Ising model on the two-sublattice honeycomb lattice, with J₁, J₂, J₂′, W and h

The infinite two-sublattice honeycomb lattice consists of the integer points (x, y) with x − y ≡ 1 (type A) or 2 (type B) mod 3, with metric R² = x² + xy + y². Each site has a spin σ = ±1, and H = Σ J σᵢσⱼ + Σ W σᵢσⱼσₖ − Σ h σᵢ, counting each pair once, with couplings labelled by symmetry class. W acts on every image of the triangle (1,0), (2,0), (0,1) (3/2 per site).

class | R² | example | pairs per site
1 | 1 | (1,0) to (0,1), A–B | 3/2
2 | 3 | (1,0) to (0,2), A–A | 3/2
2′ | 3 | (2,0) to (0,1), B–B | 3/2

Bound the ground-state energy per site, E₀, for (J₁, J₂, J₂′, W, h) = (4, −1, 1, 1, 17), (3, 2, −2, 1, 11) and (8, 1, 2, 1, 21).

With spatial averages M = ⟨σ⟩, C = ⟨σᵢσⱼ⟩ and T = ⟨σᵢσⱼσₖ⟩, the energy per site is E = (3/2)J₁C₁ + (3/2)J₂C₂ + (3/2)J₂′C₂′ + (3/2)WT − (1/2)hM_A − (1/2)hM_B. An inequality that holds in every state of a small cluster can be averaged over all the cluster's symmetry images. That makes it a linear constraint on these moments in any configuration, periodic or not. Below, a, b, c, … are the values on a cluster's sites, in order, and brackets give the classes of their pairs. Each step adds a constraint that the last optimum violates, and minimizes E again. The steps were picked from a wider search, with the final certificate known.

For (4, −1, 1, 1, 17), E = −(17/2)M_A − (17/2)M_B + 6C₁ − (3/2)C₂ + (3/2)C₂′ + (3/2)T. Term by term, E ≥ −55/2 at the moments (M_A, M_B, C₁, C₂, C₂′, T) = (1, 1, −1, 1, −1, −1).
On the pair a (1,0), b (0,1) [types AB; in class 1], L₁ = ⟨(1−a)(1−b)⟩ = 1 − M_A − M_B + C₁ ≥ 0. It was −2 at the last optimum; now linear programming gives E ≥ −31/2 at (1, 1, 1, 1, −1, −1).
On (2,0), (0,1) [types BB; in class 2′], L₂ = ⟨(1−a)(1−b)⟩ = 1 − 2M_B + C₂′ ≥ 0. It was −2; now E ≥ −13 at (1, 0, 0, 1, −1, −1).
On the equilateral triangle a (1,−1), b (2,0), c (0,1) [types BBB; all pairs in class 2′], ⟨(a+b+c)²⟩ = 3 + 6C₂′ ≥ 1, as the sum is odd, so L₃ = 1 + 3C₂′ ≥ 0. It was −2; now E ≥ −77/6 at (1, 1/3, 1/3, 1, −1/3, −1).
On (1,0), (2,0), (0,1) [types ABB; bc in class 2′; abc in T], ⟨(1−a)(1−b)(1+c) + (1−a)(1+b)(1−c)⟩ = 2 − 2M_A − 2C₂′ + 2T, so L₄ = 1 − M_A − C₂′ + T ≥ 0. It was −2/3; now E ≥ −71/6 at (1, 1/3, 1/3, 1, −1/3, −1/3).
The certificate is E + 71/6 = 6L₁ + (5/4)L₂ + (7/12)L₃ + (3/2)L₄ + (1 − M_A) + (3/2)(1 − C₂), in which no term is negative. From above, a search of periodic cells suggests σ = −1 only at (0,1), with periods (3,0), (0,3) (6-site √3×√3 cell). Per cell 3 of 9, 0 of 9 and 6 of 9 pairs are antiparallel, which matches the optimum, so E₀ = −71/6.
Relative to the ordering energy (a uniformly random configuration’s energy minus this one’s), 71/6, the gap went 132%, 31%, 9.9%, 8.5%, 0, and dropping one constraint reopens it to 82% (L₁), 14% (L₂), 9.9% (L₃) or 8.5% (L₄). For general couplings the multipliers are 3J₁/2 on L₁, (h − 3J₁)/4 on L₂, (3J₁ + 6J₂′ + 6W − h)/12 on L₃, 3W/2 on L₄, (h − 3J₁ − 3W)/2 on (1 − M_A) and −3J₂/2 on (1 − C₂). Varying J₂ alone, the proof holds for J₂ ≤ 0.

For (3, 2, −2, 1, 11), E = −(11/2)M_A − (11/2)M_B + (9/2)C₁ + 3C₂ − 3C₂′ + (3/2)T. With L₁ to L₄, E ≥ −12 at (−1, 1, −1, −1, 1, −1).
On (1,0), (−1,1), (0,2) [types AAA; all pairs in class 2], (a+b+c)² ≥ 1 gives L₅ = 1 + 3C₂ ≥ 0. It was −2; now E ≥ −10 at (−1, 1, −1, −1/3, 1, −1).
On (1,0), (0,2) [types AA; in class 2], L₆ = ⟨(1+a)(1+b)⟩ = 1 + 2M_A + C₂ ≥ 0. It was −4/3; now E ≥ −29/3 at (−1/3, 1, −1/3, −1/3, 1, −1/3).
The certificate is E + 29/3 = (9/2)L₁ + (3/2)L₄ + (11/12)L₅ + (1/4)L₆ + (1 − M_B) + (3/2)(1 − C₂′). Take σ = −1 only at (1,0), (0,2), with periods (3,0), (0,3) (6-site √3×√3 cell). Per cell 6 of 9, 6 of 9 and 0 of 9 pairs are antiparallel, which matches the optimum, so E₀ = −29/3.
Relative to the ordering energy, 29/3, the gap went 24%, 3.4%, 0, and dropping one constraint reopens it to 86% (L₁), 24% (L₄), 19% (L₅) or 3.4% (L₆). As M_A = −1/3 − (1/6)L₅ + (1/2)L₆, any configuration within ε of E₀ has −1/3 − (2/11)ε ≤ M_A ≤ −1/3 + 2ε.

For (8, 1, 2, 1, 21), E = −(21/2)M_A − (21/2)M_B + 12C₁ + (3/2)C₂ + 3C₂′ + (3/2)T. With L₁ to L₆, E ≥ −15 at (1/3, −1/3, −1, −1/3, −1/3, −1).
On (1,0), (0,1), (0,2) [types ABA; ab, bc in class 1; ac in 2], (a+b+c)² ≥ 1 gives L₇ = 1 + 2C₁ + C₂ ≥ 0. It was −4/3; now E ≥ −14 at (1/3, 1/3, −1/3, −1/3, −1/3, −1).
On the centred triangle a (1,−1), b (1,0), c (2,0), d (0,1) [types BABB; ab, bc, bd in 1; ac, ad, cd in 2′], ⟨(a+b+c+d−1)²⟩ = 5 − 2M_A − 6M_B + 6C₁ + 6C₂′ ≥ 1, so L₈ = 2 − M_A − 3M_B + 3C₁ + 3C₂′ ≥ 0. It was −4/3; now E ≥ −13 at (1, −1/3, −1/3, −1/3, −1/3, −1/3).
On the sites of L₆, L₉ = ⟨(1−a)(1−b)⟩ = 1 − 2M_A + C₂ ≥ 0. It was −4/3; now E ≥ −12 at (1, −1, −1, 1, −1/3, −1/3).
On (1,0), (2,0), (0,1) [types ABB; ab, ac in 1; bc in 2′], (a+b+c)² ≥ 1 gives L₁₀ = 1 + 2C₁ + C₂′ ≥ 0. It was −4/3, but (1/2, 0, −1/2, 0, 0, −1/2) still reaches −12.
On the centred triangle a (1,0), b (−1,1), c (0,1), d (0,2) [types AABA; ac, bc, cd in 1; ab, ad, bd in 2], ⟨(a+b+c+d−1)²⟩ = 5 − 6M_A − 2M_B + 6C₁ + 6C₂ ≥ 1, so L₁₁ = 2 − 3M_A − M_B + 3C₁ + 3C₂ ≥ 0. It was −1; now E ≥ −81/7 at (5/7, −1/7, −3/7, 3/7, −1/7, −3/7).
The certificate is E + 81/7 = (165/28)L₁ + (3/2)L₄ + (39/28)L₈ + (3/14)L₉ + (9/28)L₁₀ + (3/7)L₁₁. Take σ = −1 only where 4x − y ≡ 1, 8, 11, 14, 20 mod 21 (14-site √7×√7 cell). Per cell 15 of 21, 6 of 21 and 12 of 21 pairs are antiparallel, which matches the optimum, so E₀ = −81/7.
Relative to the ordering energy, 81/7, the gap went 30%, 21%, 12%, 3.7%, 3.7%, 0, and dropping one constraint reopens it to 64% (L₁), 7.4% (L₄), 15% (L₈), 0.82% (L₉), 3.7% (L₁₀) or 3.7% (L₁₁). The simpler choice of σ = −1 only at (1,0), (1,2), with periods (2,2), (−2,4) (8-site 2×2 cell) has moments (1/2, 1/2, 0, 0, 0, −1/2), so the certificate's nonzero term is L₁₀ = 1, and it lies (9/28)·1 = 9/28 above the lower bound.

The searches whose results were kept took 0.5 s.